Critical couplings of the finite-range well (1 − 2r)² in two dimensions, from Birman–Schwinger traces

In the continuum in two dimensions, H = −∇² − g v(r) (ħ = 1, mass ½), with v(r) = (1 − 2r)² for r < 1 and v = 0 beyond. Bound states with |m| = 1 appear at couplings g₁ < g₂ < …. Bound the first two from the sums Tₙ = Σⱼ gⱼ⁻ⁿ, then repeat for |m| = 2 and for |m| = 3.

Bounds are rounded outwards (lower ones down, upper ones up). Percentages come from the printed numbers.

At zero energy the radial function is r f, with f″ + 3f′/r = −g v f and f(0) = 1. It joins 1/r at r = 1 when the Jost function D(g) = f(1) + f′(1)/2 vanishes. In f = Σ(−g)ⁿfₙ, with f₀ = 1, the step from v fₙ to fₙ₊₁ turns r^p into r^(p+2)/((p + 2)(p + 4)). With D = Σ(−g)ⁿdₙ, so that dₙ₊₁ = ∫₀¹ r v fₙ dr/2:

v f₀ = 1 − 4r + 4r²
f₁ = r²/8 − 4r³/15 + r⁴/6
d₁ = 1/4 − 2/3 + 1/2 = 1/12 ≈ 0.08333333
v f₁ = r²/8 − 23r³/30 + 26r⁴/15 − 26r⁵/15 + 2r⁶/3
f₂ = r⁴/192 − 23r⁵/1050 + 13r⁶/360 − 26r⁷/945 + r⁸/120
d₂ = 1/64 − 23/300 + 13/90 − 13/105 + 1/24 = 127/100800 ≈ 0.001259921
v f₂ = r⁴/192 − 359r⁵/8400 + 3643r⁶/25200 − 2453r⁷/9450 + 1987r⁸/7560 − 271r⁹/1890 + r¹⁰/30
f₃ = r⁶/9216 − 359r⁷/529200 + 3643r⁸/2016000 − 223r⁹/85050 + 1987r¹⁰/907200 − 271r¹¹/270270 + r¹²/5040
d₃ = 3547/419126400 ≈ 8.462841×10⁻⁶
d₄ ≈ 3.220235×10⁻⁸, d₅ ≈ 7.887030×10⁻¹¹

Decimals are shown rounded, and later steps use unrounded values. D is the determinant Π(1 − g/gⱼ) of a positive kernel, so T₁ = d₁, T₂ = d₁T₁ − 2d₂, and so on by Newton's identities:

T₂ = 1/144 − 127/50400 = 223/50400 ≈ 0.0044246032
T₃ = 223/604800 − 127/1209600 + 3547/139708800 = 80783/279417600 ≈ 0.00028911207
T₄ ≈ 0.000024092672 − 5.5746488×10⁻⁶ + 7.0523673×10⁻⁷ − 1.2880941×10⁻⁷ ≈ 0.000019094451
T₅ ≈ 1.2621015×10⁻⁶

Positivity means Tₙ^(−1/n) < g₁ < Tₙ₋₁/Tₙ. By Bonferroni's inequalities, the first zero of D cut off at order n is a lower bound for odd n and an upper one for even n. A validated node count gives 15.1280074 < g₁ < 15.1280075, and brackets give each printed bound's relative error, from the middle of that interval.

n | Tₙ^(−1/n) | Tₙ₋₁/Tₙ | zero at order n
1 | 12.0 (21%) | none | 12.0 (21%)
2 | 15.033 (0.63%) | 18.9 (25%) | 15.76 (4.2%)
3 | 15.1232 (0.032%) | 15.31 (1.2%) | 15.096 (0.21%)
4 | 15.12771 (0.0020%) | 15.142 (0.092%) | 15.1293 (0.0085%)
5 | 15.127987 (0.00014%) | 15.1291 (0.0072%) | 15.127976 (0.00021%)

Four traces also define a 2×2 Ritz problem, (T₁ − gT₂)(T₃ − gT₄) = (T₂ − gT₃)², or g² − 346.8264g + 5019.630 = 0. Its roots G₁ ≈ 15.13336 and G₂ ≈ 331.69 give g₁ ≤ 15.1334, 2.6 times closer than T₃/T₄, and g₂ ≤ 332. Taking G₂⁻⁴ ≈ 8.26×10⁻¹¹ out of T₄ gives g₁ ≥ 15.12772, barely above 15.12771. Taking G₁⁻² ≈ 0.0043665 out of T₂ gives g₂ ≥ 131, which is 21% below the node count's g₂ ≈ 166.41.

For |m| = 2, the divisor is (p + 2)(p + 6) and D = f(1) + f′(1)/4:
v f₀ = 1 − 4r + 4r²
f₁ = r²/12 − 4r³/21 + r⁴/8
d₁ = 1/8 − 1/3 + 1/4 = 1/24 ≈ 0.04166667
v f₁ = r²/12 − 11r³/21 + 205r⁴/168 − 53r⁵/42 + r⁶/2
f₂ = r⁴/384 − 11r⁵/945 + 41r⁶/2016 − 53r⁷/3234 + r⁸/192
d₂ = 1/192 − 11/420 + 205/4032 − 53/1176 + 1/64 = 59/141120 ≈ 0.0004180839
v f₂ = r⁴/384 − 667r⁵/30240 + 167r⁶/2160 − 83999r⁷/582120 + 47225r⁸/310464 − 745r⁹/8624 + r¹⁰/48
f₃ = r⁶/23040 − 667r⁷/2328480 + 167r⁸/207360 − 83999r⁹/68108040 + 9445r¹⁰/8692992 − 149r¹¹/284592 + r¹²/9216
d₃ = 14947/7376624640 ≈ 2.026265×10⁻⁶
d₄ ≈ 5.901210×10⁻⁹
T₂ = 1/576 − 59/70560 = 127/141120 ≈ 0.0008999433
T₃ = 127/3386880 − 59/3386880 + 14947/2458874880 = 12863/491774976 ≈ 0.00002615627
T₄ ≈ 1.08984466×10⁻⁶ − 3.7625181×10⁻⁷ + 8.442773×10⁻⁸ − 2.360484×10⁻⁸ ≈ 7.744157×10⁻⁷
Then g² − 682.9704g + 21905.57 = 0, so 33.7098 ≤ g₁ ≤ 33.741 and, from T₂, 215 ≤ g₂ ≤ 650.

For |m| = 3, the divisor is (p + 2)(p + 8) and D = f(1) + f′(1)/6:
v f₀ = 1 − 4r + 4r²
f₁ = r²/16 − 4r³/27 + r⁴/10
d₁ = 1/12 − 2/9 + 1/6 = 1/36 ≈ 0.02777778
v f₁ = r²/16 − 43r³/108 + 509r⁴/540 − 134r⁵/135 + 2r⁶/5
f₂ = r⁴/640 − 43r⁵/5940 + 509r⁶/38880 − 134r⁷/12285 + r⁸/280
d₂ = 1/384 − 43/3240 + 509/19440 − 67/2835 + 1/120 = 47/217728 ≈ 0.0002158657
d₃ = 14089/16812956160, d₄ ≈ 2.003040×10⁻⁹
T₂ = 1/1296 − 47/108864 = 37/108864 ≈ 0.0003398736
T₃ = 37/3919104 − 47/7838208 + 14089/5604318720 = 16697/2802159360 ≈ 5.958619×10⁻⁶
T₄ ≈ 1.655172×10⁻⁷ − 7.336704×10⁻⁸ + 2.327735×10⁻⁸ − 8.012161×10⁻⁹ ≈ 1.074153×10⁻⁷
Then g² − 956.1920g + 49878.45 = 0, so 55.2376 ≤ g₁ ≤ 55.37 and, from T₂, 270 ≤ g₂ ≤ 901.

In these two cases node counts give g₁ ≈ 33.7117 and 55.2473, and g₂ ≈ 287.22 and 341.58, so g₂/g₁ goes from 11.0 to 8.52 and 6.18. Bargmann's 1/T₁ now falls short of g₁ by 29% and 35%, and T₂^(−1/2) by 1.1% and 1.8%. Since 55.37 < 131, the first |m| = 3 level binds before the second |m| = 1 level.